Quantum bond vibrations in the anion of s-indacene, C₁₂H₈⁻

In a Su–Schrieffer–Heeger model without Coulomb terms, 13 π electrons in all, each of spin ½, move on 12 carbon atoms, bonded along 1–2–3–4–5–6–7–8–9–10–11–12–1, 3–11, 5–9. The one-electron matrix h has −t on each of the 14 bonds, and each t is the coordinate of its own untruncated oscillator, with the potential (t − 1)²/κ and the quantum ω. In units of an unstrained bond's hopping, κ = 0.6 and ω = 0.2. Enclose the ground energy E, counted from the free oscillators' zero-point energy.

Bounds are rounded outwards (lower ones down, upper ones up), and both terms of a bond's energy are rounded so as to lower it. The tables' gaps come from the printed numbers.

At t = 1, det(x + h) = x(x − 2)(x² + x − 1)²(x² + x − 3)(x⁴ − x³ − 5x² + 2x + 4). The occupied Hückel levels are −2.438, −2.000, −1.303, −1.139, −0.618, −0.618, 0, the last singly, which before rounding give −16.231. A Lewis structure that doubles 1–12, 2–3, 4–5, 6–7, 8–9, at t = 1.6, gives E ≤ −5·2.6 = −13.

At any geometry the electrons' energy is at least −tr|X| + μ, with X = h − μ, and tr|X| ≤ tr(A + XA⁻¹X)/2 for every matrix A > 0. That is quadratic in the t's, so H lies above a set of softened harmonic oscillators. For μ = 0 and a diagonal A, each atom adds −A/2. A bond gains −ct², with c the mean of 1/A on its two atoms, and its ground energy is −c/(1 − κc) + (ω/2)(√(1 − κc) − 1).
A = 2.1, as in McClelland's bound, gives E ≥ −12·1.05 − 14(0.6667 + 0.0155) = −22.1508. Better, take A = 2 on the eight atoms with two bonds and 2.4 on the four atoms with three bonds:
four bonds of type 2–2: c = 1/2, 1 − κc = 7/10, energy −0.7143 − 0.0164
eight bonds of type 2–3: c = 11/24, 1 − κc = 29/40, energy −0.6322 − 0.0149
two bonds of type 3–3: c = 5/12, 1 − κc = 3/4, energy −0.5556 − 0.0134
So E ≥ −(8·2 + 4·2.4)/2 − 4·0.7307 − 8·0.6471 − 2·0.569 = −22.0376.

From above, relaxing the bonds to t = 1 + κp, with p the bond order, moves the levels to −3.26, −2.69, −1.78, −1.59, −0.83, −0.83, 0, at an elastic cost of 2.861. From the unrounded levels, that determinant gives E ≤ −19.090, and mixing in states with one phonon and one electron–hole pair gives E ≤ −19.178 (40 ms). The tables give upper minus lower bound relative to the upper bound's gain over Hückel, here 2.947. The choice A = |X|, with μ at the Fermi level, makes the inequality exact at one geometry, but here μ lies on the half-filled level, so |X| is singular. The first two rows are worked above, and the last bound is a separate certificate with a full matrix A.
A | E ≥ | gap
a number | −22.1508 | 101%
by number of bonds | −22.0376 | 97%
optimized (20 ms) | −19.645 | 16%

The optimized A leaves frequencies of 0.55, 0.56, 0.59, 0.61, 0.62, 0.64, 0.76, 0.78, 0.81, 0.82, 0.82, 0.83, 0.85, 0.87 times ω. Against the determinant it loses 0.555, 30% of that in the potential's minimum and 70% in zero-point energy, while the phonon admixture gains 0.088. Uncertified:
bonds | relaxed t | mean t in the lower bound
1–2, 1–12, 6–7, 7–8 | 1.40 | 1.39
2–3, 5–6, 8–9, 11–12 | 1.32 | 1.32
3–4, 4–5, 9–10, 10–11 | 1.36 | 1.36
3–11, 5–9 | 1.28 | 1.27

one change | range of relaxed t | E ≥, optimized A | E ≤ | gap
ω = 0.03 | as above | −19.266 | −19.105 | 5.6%
ω = 0.3 | as above | −19.831 | −19.215 | 21%
ω = 0.5 | as above | −20.171 | −19.280 | 29%
ω = 1 | as above | −20.929 | −19.408 | 48%
κ = 0.1 | 1.05 to 1.07 | −16.864 | −16.726 | 28%
κ = 0.2 | 1.09 to 1.13 | −17.436 | −17.219 | 22%
κ = 0.3 | 1.14 to 1.20 | −17.996 | −17.710 | 19%
κ = 1.2 | 1.54 to 1.80 | −22.883 | −22.093 | 13%
κ = 1.5 | 1.67 to 1.99 | −24.496 | −23.545 | 13%